Raising a lower bound one operator at a time: one C=C bond and one C–N σ bond of the molecule C=CC1=CN1F

The molecule C₄H₄FN (SMILES C=CC1=CN1F, with its heavy atoms numbered from the left). Bond lengths in Å: C3–C4 1.31; C4–N 1.42. We keep 6 electrons in 6 localized RHF/6-31G* orbitals, and freeze the other 38. Filled in the mean field: 1 = σ(C3–C4), 2 = σ(C4–N), 3 = π(C3–C4). Empty: 4 = π*(C3–C4), 5 = σ*(C4–N), 6 = σ*(C3–C4).

Let a_p and b_p remove an up and a down electron from orbital p, and E_pq = a_p†a_q + b_p†b_q. Then H = Σ h_pq E_pq + ½ Σ (pq|rs) (E_pq E_rs − δ_qr E_ps) is defined by these rounded integrals, with h_pq = h_qp and (pq|rs) = (qp|rs) = (rs|pq). Any others are set to zero. That can drop small repulsion integrals. With that and the rounding, this H is only a model of the active space. Energies are in millihartree.
h11 = −3427, h22 = −3245, h33 = −2724, h44 = −2325, h55 = −2331, h66 = −2219, h12 = −279, h13 = −4, h14 = −1, h15 = −114, h16 = 93, h23 = −8, h24 = 2, h25 = −153, h26 = 84, h34 = 105, h35 = 5, h36 = −3, h45 = 10, h46 = 16, h56 = −3
(11|11) = 748, (11|22) = 428, (11|33) = 510, (11|44) = 506, (11|55) = 457, (11|66) = 680, (22|22) = 738, (22|33) = 423, (22|44) = 399, (22|55) = 659, (22|66) = 440, (33|33) = 459, (33|44) = 461, (33|55) = 430, (33|66) = 502, (44|44) = 495, (44|55) = 417, (44|66) = 522, (55|55) = 649, (55|66) = 472, (66|66) = 676
(12|12) = 14, (13|13) = 60, (14|14) = 23, (15|15) = 19, (16|16) = 149, (23|23) = 22, (24|24) = 13, (25|25) = 165, (26|26) = 13, (34|34) = 126, (35|35) = 17, (36|36) = 26, (45|45) = 17, (46|46) = 39, (56|56) = 23
(11|12) = 17, (11|13) = 8, (11|15) = 23, (11|25) = 73, (11|26) = −12, (11|34) = 6, (11|56) = −30, (22|12) = 28, (22|15) = 33, (22|16) = −51, (22|24) = −11, (22|25) = −48, (22|26) = −36, (22|34) = −64, (22|35) = −5, (22|45) = 6, (22|56) = −25, (33|12) = 18, (33|15) = 19, (33|25) = 40, (33|26) = −13, (33|56) = −24, (44|12) = 13, (44|15) = 13, (44|16) = 12, (44|25) = 57, (44|26) = −8, (44|34) = 15, (44|56) = −21, (55|12) = 22, (55|15) = 27, (55|16) = −74, (55|24) = −9, (55|25) = −11, (55|26) = −26, (55|34) = −79, (55|56) = −22, (66|12) = 15, (66|13) = 5, (66|15) = 19, (66|25) = 80, (66|26) = −10, (66|34) = 6, (66|56) = −28
(12|15) = 14, (12|26) = −10, (12|56) = −15, (13|23) = 15, (13|24) = −8, (13|35) = 13, (13|45) = −12, (13|46) = 43, (14|35) = −5, (14|36) = 24, (15|26) = −13, (15|56) = −19, (16|25) = −46, (16|34) = 103, (23|24) = −14, (23|25) = −6, (23|34) = 5, (23|35) = 11, (23|36) = −5, (23|45) = −14, (23|46) = 10, (24|25) = 7, (24|35) = −11, (24|36) = 5, (24|45) = 13, (24|46) = −6, (25|34) = −49, (25|45) = −8, (25|56) = −8, (26|56) = 15, (35|36) = −7, (35|45) = −15, (35|46) = 8, (36|45) = 6, (45|46) = −9

E₀ is the lowest energy of this finite-basis H for 6 electrons with total spin 0. ⟨H⟩ is linear in the moments γ_pq = ⟨E_pq⟩ and Γ(pq|rs) = ⟨E_pq E_rs⟩ − δ_qr γ_ps, the spin-free one- and two-electron reduced density matrices (RDMs). As H is real, we can take the state to be real, with γ_pq = γ_qp and Γ(pq|rs) = Γ(rs|pq) = Γ(qp|sr). Minimizing ⟨H⟩ over all values of the moments that meet a chosen set of necessary conditions is a semidefinite program, and gives a lower bound (the variational 2-RDM method, or bootstrap).

Our operators are the excitations E_pq, the triplet excitations M_pq = √6 b_p†a_q, the singlet pairs S_pq = b_q a_p + b_p a_q, the triplet pairs T_pq = √6 a_q a_p, the hole pairs S† and T†, and c_p = √2 a_p and c†. The square roots only clear fractions. Averaging a state over all directions of its spin leaves γ and Γ unchanged, so we always do so, for trial states too. Then γ and Γ determine the averages of our operators' products. Normal ordering gives
⟨E_pq†E_rs⟩ = δ_pr γ_qs + Γ(qp|rs)
⟨M_pq†M_rs⟩ = 3δ_pr γ_qs − Γ(qp|rs) − 2Γ(qs|rp)
⟨S_pq†S_rs⟩ = Γ(pr|qs) + Γ(ps|qr)
⟨T_pq†T_rs⟩ = Γ(pr|qs) − Γ(ps|qr)
For holes, add 2δ_pq w_rs + 2δ_rs w_pq − δ_ps w_rq − δ_rq w_ps to each Γ(pq|rs), where w = δ − γ.

The N-representability conditions that we impose are:
- Sum rules, two for the number of electrons and one for the total spin: Σ γ_pp = 6, Σ_r Γ(pq|rr) = 5γ_pq and Σ_r Γ(pr|rq) = −γ_pq.
- Box bounds: 0 ≤ γ_pp ≤ 2, 0 ≤ Γ(pp|qq) ≤ 4, and any other γ is within ±1 and Γ within ±2.
- ⟨A†A⟩ ≥ 0 for each single operator A above.
- The square O†O has ⟨O†O⟩ ≥ 0 for every real combination O of the operators in a chosen basis, so that their moment matrix ⟨A†B⟩ is positive semidefinite. It has a block for each type of operator, and the constant 1 counts as type E. Complete blocks give the P (S, T), Q (S†, T†) and G (E, M) conditions.

This H is small enough to diagonalize, so we do that first. To make a trial state, we take the main kets of the exact lowest state, and optimize and round their amplitudes. This trial state, which we don't normalize, gives an upper bound. In its kets, pq creates the singlet pair a_p†b_q† + a_q†b_p†, and pp creates a_p†b_p†.
ψ = 200|11 22 33⟩ − 26|11 22 44⟩ − 17|11 33 55⟩ − 11|22 33 66⟩ − 6|16 22 34⟩ + 4|13 22 46⟩ − 3|11 22 66⟩ − 3|11 23 45⟩ + 3|11 24 33⟩ + 3|11 25 34⟩ + 3|22 44 66⟩ + 2|11 44 55⟩ − 2|12 33 55⟩ − 2|12 33 56⟩ − 2|22 33 44⟩ − 2|22 33 55⟩ + |11 26 34⟩ − |11 33 56⟩ − |12 33 66⟩ − |15 22 34⟩ + |16 25 33⟩ − |16 25 44⟩ + |16 34 55⟩ + |33 55 66⟩
Its energy is U ≈ −11657.884, and its correlation energy, counted from its first ket, is 63. The orbitals hold 1.98, 1.98, 1.96, 0.04, 0.02 and 0.02 electrons. By the gap we mean U minus the lower bound, and by a gain or loss a rise or fall of the lower bound. We also solve with complete blocks beforehand, and use that bound and E₀ to judge our progress and decide when to stop.

We start with the operators that act only within orbitals {1, 6}, {2, 5} or {3, 4}:
Complete blocks: c, c†
Block E: 1, E11, E16, E22, E25, E33, E34, E43, E44, E52, E55, E61, E66
Block M: M11, M16, M22, M25, M33, M34, M43, M44, M52, M55, M61, M66
Block S: S11, S16, S22, S25, S33, S34, S44, S55, S66
Block S†: S11†, S16†, S22†, S25†, S33†, S34†, S44†, S55†, S66†
Block T: T16, T25, T34
Block T†: T16†, T25†, T34†
The bound is then −13441.

At each step we look for single operators or small groups that would rule out the current minimizer, and shortlist them, mainly by cheap estimates that use ψ. We try each candidate by solving again, and keep the one that raises the bound most per operator. Those that we show or work through are picked afterwards: the winner, and a sample that favours large gains and violations. Choices are made before rounding, and ties or very near ties are broken arbitrarily. Gains, losses and computed bounds follow from the rounded gaps, so a very small gain or loss shows as zero. Moments, matrix entries, weights and other diagnostics are each rounded from unrounded values, so they can disagree in the last digits, or show as zero when small. Numbers are computed in floating point unless they are called proved. Proved bounds are rounded outwards, and the windows between them come from the printed numbers, as do percentages. By the minimizer we mean the optimal moments, taken near their analytic centre if they aren't unique.

The dual solution is a certificate: it writes ⟨H⟩ as the bound plus nonnegative terms, such as weighted squares. A term's slack is its value in ψ, so the slacks add up to the gap and show where the bound, or ψ, falls short. In a tight certificate, an operator's square can therefore have a large weight only if the operator nearly annihilates ψ. A certificate's split into squares isn't unique, so squares that we quote in different places can come from different splits.

Step 1. The gap is 1783. We try 31 candidates, and show 9.
Slack in each block or other part of the certificate, leaving out any that rounds to zero: box bounds 1743, E 6, M 13, S 4, S† 3, c 7, c† 7.
(a) The minimizer has Γ(22|26) = 2 (0.00 in ψ; coefficient −72 in ⟨H⟩, counting every term with this moment), γ22 = 1.96, γ26 = −0.13, γ66 = 0.04, Γ(22|22) = 1.96, Γ(22|66) = 0.08 and Γ(26|62) = −0.04. For O = S22† − S26†,
⟨O†O⟩ = [4 − 4γ22 + 2Γ(22|22)] + [2 − γ22 − γ66 + Γ(22|66) + Γ(26|62)] − 2[2Γ(22|26) − 2γ26] = 0.08 + 0.04 − 8.52 = −8.40, against 0.05 in ψ.
Adding S26† would constrain Γ(22|26), Γ(23|64), Γ(25|65), Γ(26|66) and 6 more, whose box-bound terms have slack 72 + 40 + 32 + 32 + 96 = 272. It gains 218.
(b) For O = M22 + M26,
⟨O†O⟩ = [3γ22 − 3Γ(22|22)] + [3γ66 − 2Γ(22|66) − Γ(26|62)] + 2[3γ26 − 3Γ(22|26)] = 0.00 + 0.00 − 12.78 = −12.78, against less than 0.1 in ψ.
Adding M26 would constrain Γ(22|26), Γ(26|55), Γ(23|46), Γ(26|66) and 9 more, whose box-bound terms have slack 72 + 52 + 40 + 32 + 112 = 308. It gains 178.
Gains from other candidates: E26 → 197; M12 → 131; M24 → 159; M42, M56 and M65 → 314; M56 → 173; S26 → 213; S12† → 114.
We keep S26†, which puts a singlet pair into σ(C4–N) and σ*(C3–C4). Since S26† puts an electron into the nearly full σ(C4–N), it nearly annihilates ψ, and its square averages to only 0.018 there. The new certificate has S26† in the square of S26† − 0.17 S22† + 0.1 S34† + 0.08 S25† + …, with weight 52, and its cross terms with S26† supply −36 of the coefficient −72 of Γ(22|26) in ⟨H⟩.

Step 2. The gap is 1565. We try 29 candidates, and show 11.
Terms with most slack, taking at most one from each block: 30(2 + Γ(13|23)) has 60; 30(2 + Γ(13|32)) has 60.
(a) The minimizer has Γ(11|15) = −2 (0.00 in ψ; coefficient 46 in ⟨H⟩) and Γ(15|33) = 2 (0.00 in ψ; coefficient 38 in ⟨H⟩). For A = E15, B = E11 and C = E33,
⟨A†A⟩ = γ55 + Γ(15|51) = 0.00
⟨A†B⟩ = γ15 + Γ(11|15) = −2, ⟨B†B⟩ = γ11 + Γ(11|11) = 3.92
⟨A†C⟩ = Γ(15|33) = 2, ⟨B†C⟩ = Γ(11|33) = 3.86, ⟨C†C⟩ = γ33 + Γ(33|33) = 3.86
So O = A + 0.7B − 0.7C has ⟨O†O⟩ = −5.6, against 0.04 in ψ.
Adding E15 would constrain Γ(15|22), Γ(15|44), Γ(15|55), Γ(15|61) and 2 more, whose box-bound terms have slack 41 + 39 + 16 + 16 + 30 = 142. It gains 154.
(b) The minimizer has Γ(25|56) = 2 (0.00 in ψ; coefficient −16 in ⟨H⟩) and Γ(26|55) = 2 (0.00 in ψ; coefficient −52 in ⟨H⟩). For A = S25† and B = S56†,
⟨A†A⟩ = 2 − γ22 − γ55 + Γ(22|55) + Γ(25|52) = 0.00
⟨A†B⟩ = −γ26 + Γ(25|56) + Γ(26|55) = 4.08, ⟨B†B⟩ = 2 − γ55 − γ66 + Γ(55|66) + Γ(56|65) = 1.91
So O = A − 0.8B has ⟨O†O⟩ = −5.3, against 1.3 in ψ.
Adding S56† would constrain Γ(26|55), Γ(45|46), Γ(35|46), Γ(35|36) and 4 more, whose box-bound terms have slack 52 + 36 + 32 + 28 + 75 = 223. It gains 152.
(c) The minimizer has Γ(15|66) = 2 (0.00 in ψ; coefficient 38 in ⟨H⟩) and Γ(16|65) = 2 (0.00 in ψ; coefficient 0 in ⟨H⟩). For A = S56, B = S16 and C = S25,
⟨A†A⟩ = Γ(55|66) + Γ(56|65) = 0
⟨A†B⟩ = Γ(15|66) + Γ(16|65) = 4, ⟨B†B⟩ = Γ(11|66) + Γ(16|61) = 0.00
⟨A†C⟩ = Γ(25|56) + Γ(26|55) = 4, ⟨B†C⟩ = Γ(12|65) + Γ(15|62) = 0.00, ⟨C†C⟩ = Γ(22|55) + Γ(25|52) = 0.00
So O = A − 0.7B − 0.7C has ⟨O†O⟩ = −11, against less than 0.1 in ψ.
Adding S56 would constrain Γ(26|55), Γ(45|46), Γ(35|46), Γ(35|36) and 4 more, whose box-bound terms have slack 52 + 36 + 32 + 28 + 75 = 223. It gains 177.
Gains from other candidates: E42 → 105; M12 → 139; M15 → 124; M21 → 148; M56 → 156; M65 → 161; S26 → 7; S12† → 112.
We keep S56, which takes a singlet pair from σ*(C4–N) and σ*(C3–C4). Since S56 takes an electron from the nearly empty σ*(C3–C4), it nearly annihilates ψ, and its square averages to only 0.0015 there. The new certificate has S56 in the square of S56 − 0.18 S25 + 0.14 S34 − 0.1 S44 + …, with weight 44, and its cross terms with S56 supply all of the coefficient −16 of Γ(25|56) in ⟨H⟩.

Step 3. The gap is 1388. We try 29 candidates, and show 12.
(a) The minimizer has Γ(12|22) = −2 (0.00 in ψ; coefficient 56 in ⟨H⟩), γ22 = 1.95, Γ(11|22) = 3.87, Γ(12|21) = −1.94 and Γ(22|22) = 1.95. For O = M12 − M22,
⟨O†O⟩ = [3γ22 − 2Γ(11|22) − Γ(12|21)] + [3γ22 − 3Γ(22|22)] + 6Γ(12|22) = 0.05 + 0.00 − 12.00 = −11.95, against 0.1 in ψ.
Adding M12 would constrain Γ(13|32), Γ(15|22), Γ(12|22), Γ(13|42) and 5 more, whose box-bound terms have slack 60 + 48 + 40 + 32 + 60 = 240. It gains 140.
(b) The minimizer has Γ(22|24) = 2 (0.03 in ψ; coefficient −22 in ⟨H⟩), γ24 = −0.12, γ44 = 0.07, Γ(22|44) = 0.13 and Γ(24|42) = −0.07. For O = M22 + M24,
⟨O†O⟩ = [3γ22 − 3Γ(22|22)] + [3γ44 − 2Γ(22|44) − Γ(24|42)] + 2[3γ24 − 3Γ(22|24)] = 0.00 + 0.02 − 12.72 = −12.70, against less than 0.1 in ψ.
Adding M24 would constrain Γ(22|24), Γ(24|55), Γ(25|54), Γ(24|25) and 3 more, whose box-bound terms have slack 43 + 36 + 32 + 28 + 72 = 211. It gains 159.
(c) For O = S22† − S24†,
⟨O†O⟩ = [4 − 4γ22 + 2Γ(22|22)] + [2 − γ22 − γ44 + Γ(22|44) + Γ(24|42)] − 2[2Γ(22|24) − 2γ24] = 0.10 + 0.04 − 8.48 = −8.34, against 0.04 in ψ.
Adding S24† would constrain Γ(22|24), Γ(25|45), Γ(24|52), Γ(22|45) and Γ(23|43), whose box-bound terms have slack 43 + 32 + 28 + 24 + 20 = 147. It gains 139.
Gains from other candidates: E15 → 149; E21 → 116; E24 → 133; E42 → 105; M13, M23 and M32 → 174; M21 → 145; M42 → 128; S15 → 118; S24 → 138.
We keep M24, which moves an electron from π*(C3–C4) to σ(C4–N) and flips its spin.

Step 4. The gap is 1229. We try 29 candidates, and show 11.
(a) The minimizer has Γ(12|22) = −2 (0.00 in ψ; coefficient 56 in ⟨H⟩), γ11 = 1.96, γ12 = 0.04, γ22 = 1.95, Γ(11|22) = 3.86, Γ(12|21) = −1.93 and Γ(22|22) = 1.95. For O = M21 − M22,
⟨O†O⟩ = [3γ11 − 2Γ(11|22) − Γ(12|21)] + [3γ22 − 3Γ(22|22)] − 2[3γ12 − 3Γ(12|22)] = 0.09 + 0.00 − 12.24 = −12.15, against 0.1 in ψ.
Adding M21 would constrain Γ(13|32), Γ(15|22), Γ(12|22), Γ(13|42) and 5 more, whose box-bound terms have slack 60 + 48 + 40 + 32 + 60 = 240. It gains 145.
(b) The minimizer has Γ(15|44) = 2 (0.00 in ψ; coefficient 26 in ⟨H⟩), Γ(15|55) = −2 (0.00 in ψ; coefficient 54 in ⟨H⟩), γ44 = 0.07, γ55 = 0.05, Γ(15|51) = −0.03, Γ(44|44) = 0.07, Γ(44|55) = 0.10 and Γ(55|55) = 0.05. For O = E15 − 0.7 E44 + 0.7 E55,
⟨O†O⟩ = [γ55 + Γ(15|51)] + 0.49[γ44 + Γ(44|44)] + 0.49[γ55 + Γ(55|55)] − 1.4Γ(15|44) + 1.4Γ(15|55) − 0.98Γ(44|55) = 0.02 + 0.07 + 0.05 − 2.80 − 2.80 − 0.10 = −5.56, against 0.05 in ψ.
Adding E15 would constrain Γ(15|22), Γ(15|44), Γ(15|61), Γ(15|55) and Γ(15|33), whose box-bound terms have slack 48 + 32 + 28 + 16 + 8 = 132. It gains 149.
(c) For O = S12† + S22†,
⟨O†O⟩ = [2 − γ11 − γ22 + Γ(11|22) + Γ(12|21)] + [4 − 4γ22 + 2Γ(22|22)] + 2[2Γ(12|22) − 2γ12] = 0.02 + 0.10 − 8.16 = −8.04, against 0.02 in ψ.
Adding S12† would constrain Γ(13|23), Γ(15|22), Γ(12|22), Γ(13|24) and 2 more, whose box-bound terms have slack 60 + 48 + 40 + 32 + 12 = 192. It gains 112.
Gains from other candidates: E13, E23 and E31 → 245; E51 → 121; M12 → 140; M15 → 123; M26 → 127; S15 → 117; T15 → 72; T26† → 62.
We keep E15, which moves an electron from σ*(C4–N) to σ(C3–C4). The new certificate has E15 in the square of E15 + 0.51 E22 + 0.29 E55 − 1.22 + …, with weight 27, and its cross terms with E15 supply 28 of the coefficient 66 of Γ(15|22) in ⟨H⟩.

In tables, O combines the new operators, and perhaps some already in the basis, so that its square has a negative average at the minimizer.

Step 5. The gap is 1080. We try 29 candidates, and show 7.
Slack by part: box bounds 1030, single operators 1, E 8, M 17, S 5, S† 5, c 8, c† 6.
The off-diagonal moments that lower the minimizer's energy most, relative to ψ, are Γ(11|56) = 2 (0.00 in ψ; coefficient −60 in ⟨H⟩), Γ(12|22) = −2 (0.00 in ψ; coefficient 56 in ⟨H⟩) and Γ(26|55) = 2 (0.00 in ψ; coefficient −52 in ⟨H⟩).
add | O | ⟨O†O⟩ | in ψ | gain
E12 | E12 − 0.7 E11 + 0.7 E22 | −5.7 | 0.03 | 100
M12 | M12 − M22 | −12 | 0.1 | 150
M15 | M15 − M33 | −8.2 | 0.03 | 154
S15 | S15 − S34 | −8.0 | 0.04 | 128
S24 | S24 − S55 | −7.9 | 0.08 | 70
S15† | S15† − S34† | −8.0 | 0.03 | 132
S23† | S23† − S25† | −8.2 | 0.01 | 48
We keep M15, which moves an electron from σ*(C4–N) to σ(C3–C4) and flips its spin.

Step 6. The gap is 926. We try 29 candidates, and show 8.
Terms with most slack: 30(2 + Γ(13|23)) has 60; 26(2 + Γ(13|53)) has 52; 24(2 − Γ(13|54)) has 48.
(a) The minimizer has Γ(23|43) = −2 (0.00 in ψ; coefficient 10 in ⟨H⟩), γ33 = 1.92, γ44 = 0.08, Γ(23|32) = −1.92 and Γ(34|43) = 0.00. For O = E23 + E34,
⟨O†O⟩ = [γ33 + Γ(23|32)] + [γ44 + Γ(34|43)] + 2Γ(23|43) = 0.00 + 0.08 − 4.00 = −3.92, against 0.08 in ψ.
Adding E23 would constrain Γ(23|52), Γ(23|25) and Γ(23|43), whose box-bound terms have slack 24 + 24 + 20 = 68. It gains 73.
(b) The minimizer has Γ(12|22) = −2 (0.00 in ψ; coefficient 56 in ⟨H⟩), γ11 = 1.95, γ12 = 0.05, γ22 = 1.94, Γ(11|22) = 3.88, Γ(12|21) = −1.94 and Γ(22|22) = 1.94. For O = S12† + S22†,
⟨O†O⟩ = [2 − γ11 − γ22 + Γ(11|22) + Γ(12|21)] + [4 − 4γ22 + 2Γ(22|22)] + 2[2Γ(12|22) − 2γ12] = 0.05 + 0.12 − 8.20 = −8.03, against 0.02 in ψ.
Adding S12† would constrain Γ(13|23), Γ(13|24), Γ(12|22) and Γ(11|12), whose box-bound terms have slack 60 + 32 + 28 + 16 = 136. It gains 111.
(c) For O = M12 − M22,
⟨O†O⟩ = [3γ22 − 2Γ(11|22) − Γ(12|21)] + [3γ22 − 3Γ(22|22)] + 6Γ(12|22) = 0.00 + 0.00 − 12.00 = −12.00, against 0.1 in ψ.
Adding M12 would constrain Γ(13|32), Γ(13|42), Γ(12|22), Γ(12|44) and 2 more, whose box-bound terms have slack 48 + 32 + 28 + 20 + 28 = 156. It gains 134.
Gains from other candidates: E65 → 90; M21 → 133; M26 → 119; S15 → 99; S24 → 71.
We keep M12, which moves an electron from σ(C4–N) to σ(C3–C4) and flips its spin.

Step 7. The gap is 792. We try 29 candidates, and show 11.
Slack by part: box bounds 734, E 9, M 23, S 6, S† 6, c 8, c† 6.
(a) The minimizer has Γ(11|13) = −2 (0.00 in ψ; coefficient 16 in ⟨H⟩), γ11 = 1.95, Γ(11|11) = 1.95, Γ(11|33) = 3.82 and Γ(13|31) = −1.91. For O = M11 − M31,
⟨O†O⟩ = [3γ11 − 3Γ(11|11)] + [3γ11 − 2Γ(11|33) − Γ(13|31)] + 6Γ(11|13) = 0.00 + 0.12 − 12.00 = −11.88, against 0.1 in ψ.
Adding M31 would constrain Γ(11|13), Γ(13|24) and Γ(13|66), whose box-bound terms have slack 32 + 32 + 20 = 84. It gains 32.
(b) The minimizer has Γ(13|54) = 2 (0.00 in ψ; coefficient −24 in ⟨H⟩), Γ(14|53) = 2 (0.00 in ψ; coefficient −10 in ⟨H⟩), Γ(11|55) = 0.03, Γ(15|51) = −0.01, Γ(33|44) = 0.00 and Γ(34|43) = 0.00. For O = S15 − S34,
⟨O†O⟩ = [Γ(11|55) + Γ(15|51)] + [Γ(33|44) + Γ(34|43)] − 2[Γ(13|54) + Γ(14|53)] = 0.02 + 0.00 − 8.00 = −7.98, against 0.04 in ψ.
Adding S15 would constrain Γ(13|53), Γ(13|54) and Γ(14|53), whose box-bound terms have slack 52 + 48 + 20 = 120. It gains 99.
(c) The minimizer has Γ(23|46) = −2 (0.00 in ψ; coefficient 20 in ⟨H⟩), γ44 = 0.08, γ66 = 0.05, Γ(22|66) = 0.01, Γ(26|43) = 0 and Γ(26|62) = 0.00. For O = M26 − M34,
⟨O†O⟩ = [3γ66 − 2Γ(22|66) − Γ(26|62)] + [3γ44 − 2Γ(33|44) − Γ(34|43)] + 2[2Γ(23|46) + Γ(26|43)] = 0.13 + 0.24 − 8.00 = −7.63, against 0.11 in ψ.
Adding M26 would constrain Γ(23|46), Γ(22|56), Γ(24|46), Γ(26|55) and 3 more, whose box-bound terms have slack 40 + 32 + 22 + 22 + 58 = 174. It gains 123.
Gains from other candidates: E13 → 51; E23 → 73; E26 → 108; M13, M35 and M45 → 231; M23 → 81; M32 → 78; S15† → 102; T26† → 51.
We keep M26, which moves an electron from σ*(C3–C4) to σ(C4–N) and flips its spin.

Step 8. The gap is 669. We try 32 candidates, and show 12.
Terms with most slack: 30(2 + Γ(13|23)) has 60; 26(2 + Γ(13|53)) has 52; 24(2 − Γ(13|54)) has 48.
(a) The minimizer has Γ(13|54) = 2 (0.00 in ψ; coefficient −24 in ⟨H⟩) and Γ(14|53) = 2 (0.00 in ψ; coefficient −10 in ⟨H⟩). For A = S15† and B = S34†,
⟨A†A⟩ = 2 − γ11 − γ55 + Γ(11|55) + Γ(15|51) = 0.01
⟨A†B⟩ = Γ(13|54) + Γ(14|53) = 4, ⟨B†B⟩ = 2 − γ33 − γ44 + Γ(33|44) + Γ(34|43) = 0.02
So O = A − B has ⟨O†O⟩ = −8.0, against 0.03 in ψ.
Adding S15† would constrain Γ(13|53), Γ(13|54) and Γ(14|53), whose box-bound terms have slack 52 + 48 + 20 = 120. It gains 100.
(b) The minimizer has Γ(22|35) = 2 (0.00 in ψ; coefficient −10 in ⟨H⟩), Γ(23|52) = 2 (0.00 in ψ; coefficient −12 in ⟨H⟩), γ33 = 1.92, γ35 = −0.13, γ55 = 0.06, Γ(22|33) = 3.82, Γ(22|55) = 0.01, Γ(23|32) = −1.92 and Γ(25|52) = 0.00. For O = M23 + M25,
⟨O†O⟩ = [3γ33 − 2Γ(22|33) − Γ(23|32)] + [3γ55 − 2Γ(22|55) − Γ(25|52)] + 2[3γ35 − 2Γ(22|35) − Γ(23|52)] = 0.04 + 0.16 − 12.78 = −12.58, against 0.1 in ψ.
Adding M23 would constrain Γ(23|52), Γ(23|25), Γ(23|43), Γ(22|35) and Γ(24|33), whose box-bound terms have slack 24 + 24 + 20 + 20 + 10 = 98. It gains 80.
(c) The minimizer has Γ(13|66) = −2 (0.00 in ψ; coefficient 10 in ⟨H⟩), γ11 = 1.95, γ66 = 0.05, Γ(13|31) = −1.90 and Γ(66|66) = 0.03. For O = E31 + E66,
⟨O†O⟩ = [γ11 + Γ(13|31)] + [γ66 + Γ(66|66)] + 2Γ(13|66) = 0.05 + 0.08 − 4.00 = −3.87, against 0.07 in ψ.
Adding E31 would constrain Γ(11|13) and Γ(13|66), whose box-bound terms have slack 32 + 20 = 52. It gains 50.
Gains from other candidates: E13, E31 and E35 → 122; E23 → 73; E24 → 46; E26 → 54; M31 → 32; M32 → 77; S15 → 96; S23† → 47; T45 and T46 → 35.
We keep S15†, which puts a singlet pair into σ(C3–C4) and σ*(C4–N).

Step 9. The gap is 569. We try 29 candidates, and show 13.
Slack by part: box bounds 520, single operators 1, E 12, M 17, S 4, S† 6, c 7, c† 2.
(a) The minimizer has Γ(23|43) = −2 (0.00 in ψ; coefficient 10 in ⟨H⟩), γ33 = 1.92, γ44 = 0.08, Γ(23|32) = −1.92 and Γ(34|43) = 0.02. For O = E23 + E34,
⟨O†O⟩ = [γ33 + Γ(23|32)] + [γ44 + Γ(34|43)] + 2Γ(23|43) = 0.00 + 0.10 − 4.00 = −3.90, against 0.08 in ψ.
Adding E23 would constrain Γ(23|52), Γ(23|25) and Γ(23|43), whose box-bound terms have slack 24 + 24 + 20 = 68. It gains 74.
(b) The minimizer has Γ(23|25) = 2 (0.00 in ψ; coefficient −12 in ⟨H⟩), γ22 = 1.95, γ55 = 0.05, Γ(22|33) = 3.82, Γ(22|55) = 0.01 and Γ(25|52) = 0.01. For O = M25 + M32,
⟨O†O⟩ = [3γ55 − 2Γ(22|55) − Γ(25|52)] + [3γ22 − 2Γ(22|33) − Γ(23|32)] − 6Γ(23|25) = 0.12 + 0.13 − 12.00 = −11.75, against 0.2 in ψ.
Adding M32 would constrain Γ(23|52), Γ(23|25), Γ(23|43), Γ(22|35) and Γ(24|33), whose box-bound terms have slack 24 + 24 + 20 + 20 + 10 = 98. It gains 77.
(c) The minimizer has Γ(22|35) = 2 (0.00 in ψ; coefficient −10 in ⟨H⟩), Γ(23|52) = 2 (0.00 in ψ; coefficient −12 in ⟨H⟩) and γ35 = −0.12. For O = M23 + M25,
⟨O†O⟩ = [3γ33 − 2Γ(22|33) − Γ(23|32)] + [3γ55 − 2Γ(22|55) − Γ(25|52)] + 2[3γ35 − 2Γ(22|35) − Γ(23|52)] = 0.04 + 0.12 − 12.72 = −12.56, against 0.1 in ψ.
Adding M23 would constrain Γ(23|52), Γ(23|25), Γ(23|43), Γ(22|35) and Γ(24|33), whose box-bound terms have slack 24 + 24 + 20 + 20 + 10 = 98. It gains 80.
Gains from other candidates: E13, E31 and E32 → 194; E32 → 72; M31 → 31; M35 → 36; M45 → 66; M56 → 40; M65 → 38; S24 → 69; S24† → 68; T24† and T36† → 36.
We keep M23, which moves an electron from π(C3–C4) to σ(C4–N) and flips its spin.

Step 10. The gap is 489. We try 29 candidates, and show 12.
Terms with most slack: 30(2 + Γ(13|23)) has 60; 16(2 − Γ(25|45)) has 32.
(a) The minimizer has Γ(11|13) = −2 (0.00 in ψ; coefficient 16 in ⟨H⟩), γ11 = 1.95, Γ(11|11) = 1.94, Γ(11|33) = 3.80 and Γ(13|31) = −1.92. For O = M11 − M31,
⟨O†O⟩ = [3γ11 − 3Γ(11|11)] + [3γ11 − 2Γ(11|33) − Γ(13|31)] + 6Γ(11|13) = 0.03 + 0.17 − 12.00 = −11.80, against 0.1 in ψ.
Adding M31 would constrain Γ(13|23), Γ(11|13), Γ(13|24) and Γ(13|66), whose box-bound terms have slack 60 + 32 + 32 + 20 = 144. It gains 91.
(b) The minimizer has Γ(13|54) = 2 (0.00 in ψ; coefficient −24 in ⟨H⟩) and Γ(14|53) = −2 (0.00 in ψ; coefficient −10 in ⟨H⟩). For A = T15† and B = T34†,
⟨A†A⟩ = 6 − 3γ11 − 3γ55 + Γ(11|55) − Γ(15|51) = 0.04
⟨A†B⟩ = Γ(13|54) − Γ(14|53) = 4, ⟨B†B⟩ = 6 − 3γ33 − 3γ44 + Γ(33|44) − Γ(34|43) = 0.00
So O = A − B has ⟨O†O⟩ = −8.0, against 0.05 in ψ.
Adding T15† would constrain Γ(13|54) and Γ(14|53), whose box-bound terms have slack 22 + 6 = 28. It gains 32.
Gains from other candidates: E13 → 52; E32 → 14; E62 → 40; M13 → 57; M45 → 65; M54 → 56; M64 → 41; S24 → 50; S12† → 64; S13† → 31.
We keep M31, which moves an electron from σ(C3–C4) to π(C3–C4) and flips its spin.

Step 11. The gap is 398. We try 30 candidates, and show 11.
Slack by part: box bounds 344, single operators 1, E 13, M 20, S 4, S† 6, c 8, c† 2.
(a) The minimizer has Γ(25|45) = 2 (0.00 in ψ; coefficient −16 in ⟨H⟩), γ44 = 0.08, γ55 = 0.06, Γ(22|55) = 0.01, Γ(25|52) = 0.01, Γ(44|55) = 0.04 and Γ(45|54) = −0.03. For O = M25 + M54,
⟨O†O⟩ = [3γ55 − 2Γ(22|55) − Γ(25|52)] + [3γ44 − 2Γ(44|55) − Γ(45|54)] − 6Γ(25|45) = 0.15 + 0.19 − 12.00 = −11.66, against 0.2 in ψ.
Adding M54 would constrain Γ(25|45), Γ(13|54), Γ(24|55), Γ(24|52) and Γ(14|53), whose box-bound terms have slack 32 + 22 + 20 + 16 + 6 = 96. It gains 81.
(b) The minimizer has Γ(13|66) = −2 (0.00 in ψ; coefficient 10 in ⟨H⟩), γ11 = 1.95, γ66 = 0.05, Γ(13|31) = −1.92 and Γ(66|66) = 0.03. For O = E31 + E66,
⟨O†O⟩ = [γ11 + Γ(13|31)] + [γ66 + Γ(66|66)] + 2Γ(13|66) = 0.03 + 0.08 − 4.00 = −3.89, against 0.07 in ψ.
Adding E31 would constrain Γ(13|66), whose box-bound term has slack 20. It gains 20.
(c) The minimizer has Γ(22|44) = 0.12, Γ(24|42) = −0.04 and Γ(55|55) = 0.05. For O = S24 − S55,
⟨O†O⟩ = [Γ(22|44) + Γ(24|42)] + 2Γ(55|55) − 4Γ(25|45) = 0.08 + 0.10 − 8.00 = −7.82, against 0.08 in ψ.
Adding S24 would constrain Γ(25|45) and Γ(24|52), whose box-bound terms have slack 32 + 16 = 48. It gains 49.
Gains from other candidates: E23 → 16; E26 → 54; M45 → 64; M56 → 41; T12 → 29; T15, T26 and T56 → 71; T36 → 20; T12† → 31.
We keep M54, which moves an electron from π*(C3–C4) to σ*(C4–N) and flips its spin.

Steps 12 to 29, showing only what we keep:
step | gap | add | O | ⟨O†O⟩ | in ψ | gain
12 | 317 | E26 | E26 − E34 | −3.8 | 0.06 | 54
13 | 262.9 | M36 | M16 − M36 | −5.8 | 0.04 | 46.9
14 | 216.0 | M56 | M34 − M56 | −7.7 | 0.15 | 41.6
15 | 174.4 | E56 | E34 − E56 | −3.9 | 0.07 | 45.2
16 | 129.2 | S12† | S12† − S34† | −1.9 | 0.02 | 35.6
17 | 93.6 | E21 | E21 + E44 | −3.6 | 0.10 | 30.9
18 | 62.7 | S23† | S23† − S25† | −2.1 | 0.01 | 15.0
19 | 47.7 | E24 | E24 − E55 | −2.6 | 0.03 | 13.5
20 | 34.2 | E12 | E12 − 0.8 E66 − 0.6 E11 + 0.6 E22 + 0.4 E44 | −0.038 | 0.031 | 2.5
21 | 31.7 | M65 | M65 − 0.8 M34 | −0.28 | 0.12 | 1.8
22 | 29.85 | E45 | E45 + 0.9 E16 − 0.6 E34 | −0.23 | 0.020 | 1.82
23 | 28.03 | E32 | E25 − 0.9 E32 | −0.23 | 0.056 | 2.31
24 | 25.72 | E13 | E13 − E25 | −0.72 | 0.036 | 1.88
25 | 23.84 | E14 | E14 − 0.6 E55 − 0.6 E66 | −0.26 | 0.022 | 1.25
26 | 22.59 | E42 | E22 − E33 − 0.9 E44 + 0.6 E12 + 0.6 E55 + 0.1 E42 | −0.028 | 0.019 | 1.31
27 | 21.28 | E64 | E13 + 0.8 E64 | −0.088 | 0.0037 | 5.02
28 | 16.26 | E51 | E16 − 0.8 E25 + 0.14 E43 − 0.1 E52 + 0.1 E61 + 0.06 E51 | −0.0052 | 0.0095 | 1.13
29 | 15.13 | E46 | E24 − 0.9 E46 | −0.055 | 0.015 | 1.04

With 29 operators added, the bound is −11671.97 and the gap is 14.09. We stop here to keep the program small.

If a square averages to −v at the minimizer, forcing it up to zero should raise the bound by about kv²/2, where k is its stiffness. A new operator often gains more than that, since it allows other squares too. One extra solve gives the stiffness of every square: 1/k = gᵀ(∇²Φ)⁻¹g, where g is the gradient of that average with respect to the independent moments, and Φ = −μ Σ log det is the interior-point solver's barrier, summed over the blocks and scalar inequalities, at the central path's point with μ = gap/200. These estimates can be a poor guide, so we leave them out at steps where box bounds account for much of the gap.

To judge what completing one block would gain, we can add up kv²/2 over the negative eigenvectors that it would have at the last minimizer:
block | lowest eigenvalue | Σ kv²/2 | gain
E | −0.21 | 0.05 | 8.03
M | −0.39 | 0.07 | 4.20
S | −0.21 | 0.08 | 3.09
S† | −0.12 | <0.01 | 3.09
T | −0.20 | 0.16 | 1.78
T† | −0.13 | 0.04 | 1.91
Completing every block, which gives all of P, Q and G, would leave a gap of 4.77. Adding the T1 and T2 conditions as well, ⟨O†O + OO†⟩ ≥ 0 for every cubic O, would leave 1.270.

To see which of the first 18 choices still matter, we take each out of the final basis in turn:
operators | gain when added | loss if removed now
S26† | 218 | 0.23
S56 | 177 | 35.5
M24 | 159 | 0.24
E15 | 149 | 11.81
M15 | 154 | 119.3
M12 | 134 | 1.10
M26 | 123 | 19.4
S15† | 100 | 52.7
M23 | 80 | 1.66
M31 | 91 | 0.21
M54 | 81 | 10.72
E26 | 54 | 10.66
M36 | 46.9 | 8.07
M56 | 41.6 | 3.26
E56 | 45.2 | 29.3
S12† | 35.6 | 0.76
E21 | 30.9 | 2.34
S23† | 15.0 | 1.68

Call an orbital full if it holds over 1.5 electrons in ψ, empty if under 0.5, and otherwise half-full. This is what the bound loses when a whole class of operators is taken out of the basis, leaving aside the constant and any linear operators:
block | takes electrons from | puts them into | operators | loss
E | full | full | 7 | 63.4
E | empty | full | 7 | 872
E | full | empty | 5 | 720
E | empty | empty | 7 | 396
M | full | full | 6 | 5.64
M | empty | full | 7 | 307
M | full | empty | 3 | 183.2
M | empty | empty | 6 | 134.4
S | full, full | – | 3 | 30.1
S | empty, full | – | 3 | 11.19
S | empty, empty | – | 4 | 62.5
S† | – | full, full | 5 | 166.0
S† | – | empty, full | 5 | 55.7
S† | – | empty, empty | 3 | 5.02
T | empty, full | – | 3 | 0.48
T† | – | empty, full | 3 | 0.00

The sum-of-squares certificate for the conditions that we chose, rounded to rational numbers and verified in exact arithmetic, proves E₀ ≥ −11671.98. These are some of its main squares:
weight | operator | slack
437 | E16 + 0.29 E34 + 0.15 E43 − 0.14 E25 + … | 1.1
357 | E22 + 0.91 E55 + 0.28 E12 − 2.41 + … | 0.5
334 | E25 + 0.1 E52 − 0.09 E33 + 0.16 + … | 0.5
131 | E34 + 0.13 E15 + 0.13 E43 − 0.11 E21 + … | 0.5
110 | M25 − 0.33 M44 − 0.32 M33 − 0.31 M66 + … | 0.6
54 | M16 + 0.53 M34 + 0.36 M26 − 0.29 M15 + … | 0.7
To see why E16 and E43 go together, note that E16|16 22 34⟩ = 2 E43|11 22 33⟩ and E16|13 22 46⟩ = −E43|11 22 33⟩. In ψ, |16 22 34⟩, |13 22 46⟩ and |11 22 33⟩ have amplitudes −6, 4 and 200, so they cancel in E16 + 0.08 E43. Its square averages to 0.0070 in ψ, against 0.020 for E16 alone.
The sum E22 + E55 counts the electrons in σ(C4–N) and σ*(C4–N) together, and that number fluctuates much less than its parts: its variance is 0.0013 in ψ, against 0.033 for E22 alone.
Note that E25|11 33 55⟩ = E52|11 22 33⟩. These kets have amplitudes −17 and 200 in ψ, so they cancel in E25 + 0.085 E52. Its square averages to 0.0052 in ψ, against 0.019 for E25 alone.

With the trial state, we have proved −11671.98 ≤ E₀ ≤ −11657.88, a window of 14.10, or 22% of ψ's correlation energy. Our earlier diagonalization gave E₀ ≈ −11659.02, so the lower bound is off by 12.96 and the upper by 1.14.